Band bottom of a rhombohedral array of antidots with space group R32

A particle in the infinite continuum has H = −∇²/(4π²) + V. The cell is spanned by two unit vectors 120° apart and a perpendicular one of length 3, with extra translations (2/3, 1/3, 1/3) and (1/3, 2/3, 2/3). With centres in fractional coordinates, V = 2 in balls of radius 0.24 centred at (0, 0.35, 0), (1/60, 1/3, 1/3) and (19/60, 59/60, 1/3); and V = 0 elsewhere. Bound its least energy E₀.

Bounds are rounded outwards (lower ones down, upper ones up), and each term in a sum's upper bound is rounded up. Percentage widths come from the printed numbers.

The balls fill f = 9×(4π/3)×0.24³/(3×√3/2) ≈ 0.20059 of the cell. So ⟨V⟩ ≈ 0.40118, its variance is σ² ≈ 0.6414, and 0 ≤ E₀ ≤ 0.402. Wave vectors are listed in the reciprocal basis, so exp(2πi G·r) is periodic for integers G = (h, j, l) with j + l − h divisible by 3, and |G|² = (4/3)[h² + hj + j² + (1/12)l²]. The ground state is periodic, and every wave but the constant has kinetic energy t = |G|² ≥ 1. Temple's bound is ⟨V⟩ − σ²/(1 − ⟨V⟩) ≥ −0.67, no better than min V. Capping all those t at 1 lowers H to 1 + V minus the projector on the constant. So E is a lower bound if 1 + V − E is positive, with harmonic mean at least 1. At E = 0.14 that mean is 1/(0.20059/2.86 + 0.79941/0.86) ≈ 1.0003.

The Fourier coefficients are V(G) = V f F S, where F = 3(sin x − x cos x)/x³ at x = 2π|G| × radius, and S is the mean of exp(−2πi G·r) over the centres. Let w sum |V(G)|² over a set of equivalent G, so that by Parseval the w total σ². Off the constant, H ≥ t, so by the Schur complement any E below 1 with Σ w/(t − E) ≤ ⟨V⟩ − E is a lower bound. Try E = 0.085, with F and w calculated from unrounded values:

G | count | t | x | F | S | w | w/(t − 0.085) ≤
(0, 0, 3) | 2 | 1 | 1.51 | 0.790 | 1 | 0.2011 | 0.2198
(1, 0, 1) | 6 | 13/9 | 1.81 | 0.708 | −0.059 | 0.00166 | 0.0013
(0, 1, 2) | 6 | 16/9 | 2.01 | 0.650 | −0.059 | 0.00140 | 0.0009
(1, 0, 4) | 6 | 28/9 | 2.66 | 0.450 | −0.059 | 0.000669 | 0.0003
(1, 1, 0) | 6 | 4 | 3.02 | 0.341 | −0.495 − 0.856i | 0.1098 | 0.0281
(0, 0, 6) | 2 | 4 | 3.02 | 0.341 | 1 | 0.03741 | 0.0096
(0, 1, 5) | 6 | 37/9 | 3.06 | 0.329 | −0.059 | 0.000357 | 0.0001
(1, 1, 3) | 12 | 5 | 3.37 | 0.239 | −0.495 − 0.856i | 0.1079 | 0.0220

The remaining 0.181, or 28% of σ², has t ≥ 49/9 and adds at most 0.0338. The total, 0.3159, is under ⟨V⟩ − E ≥ 0.3161, so E₀ ≥ 0.085, which is worse than 0.14.

Now keep all waves below t = Λ, and write [g] for a function's matrix in them. Schur's bound subtracts ([V²] − [V]²)/(Λ − E) from [V]. Capping the kinetic energy at Λ replaces [V] by [1/(Λ + V − E)]⁻¹ − Λ + E, since a positive g is at least [1/g]⁻¹. Either way, E is a lower bound if t plus that matrix has no eigenvalue below E.

waves | Λ | Ritz (upper) | Schur | capped | width/(⟨V⟩ − E₀) | time
1 | 1 | 0.41 | −0.16 | 0.14 | 153% | 3 ms
15 | 28/9 | 0.246 | 0.180 | 0.200 | 26% | 4 ms
53 | 52/9 | 0.228 | 0.212 | 0.215 | 7.4% | 9 ms
139 | 12 | 0.2278 | 0.2205 | 0.2213 | 3.7% | 47 ms
405 | 208/9 | 0.2254 | 0.2233 | 0.2235 | 1.1% | 0.7 s
1009 | 385/9 | 0.22505 | 0.22427 | 0.22429 | 0.43% | 11 s

So 0.22429 ≤ E₀ ≤ 0.22505. The table's percentages take ⟨V⟩ − E₀ as 0.17613. From 139 waves on, the width falls about as Λ^−1.7. The Ritz state has kinetic energy 0.11, and 5.9% of its weight in the balls, which fill 20%.

Second-order perturbation theory has Σw/t ≈ 0.2011 + 0.0011 + 0.0008 + 0.0002 + 0.0275 + 0.0094 + 0.0001 + 0.0216, plus at most 0.0333. Its energy, in [0.106, 0.140], is provably too low.

At other strengths:

V scaled by | ⟨V⟩ | capped, one wave | E₀ from 405 waves
−1 | −0.401 | −1.307 | [−0.7388, −0.7317]
0.25 | 0.100 | 0.070 | [0.0850, 0.0853]
1 | 0.401 | 0.140 | [0.2235, 0.2254]
4 | 1.605 | 0.181 | [0.3621, 0.3715]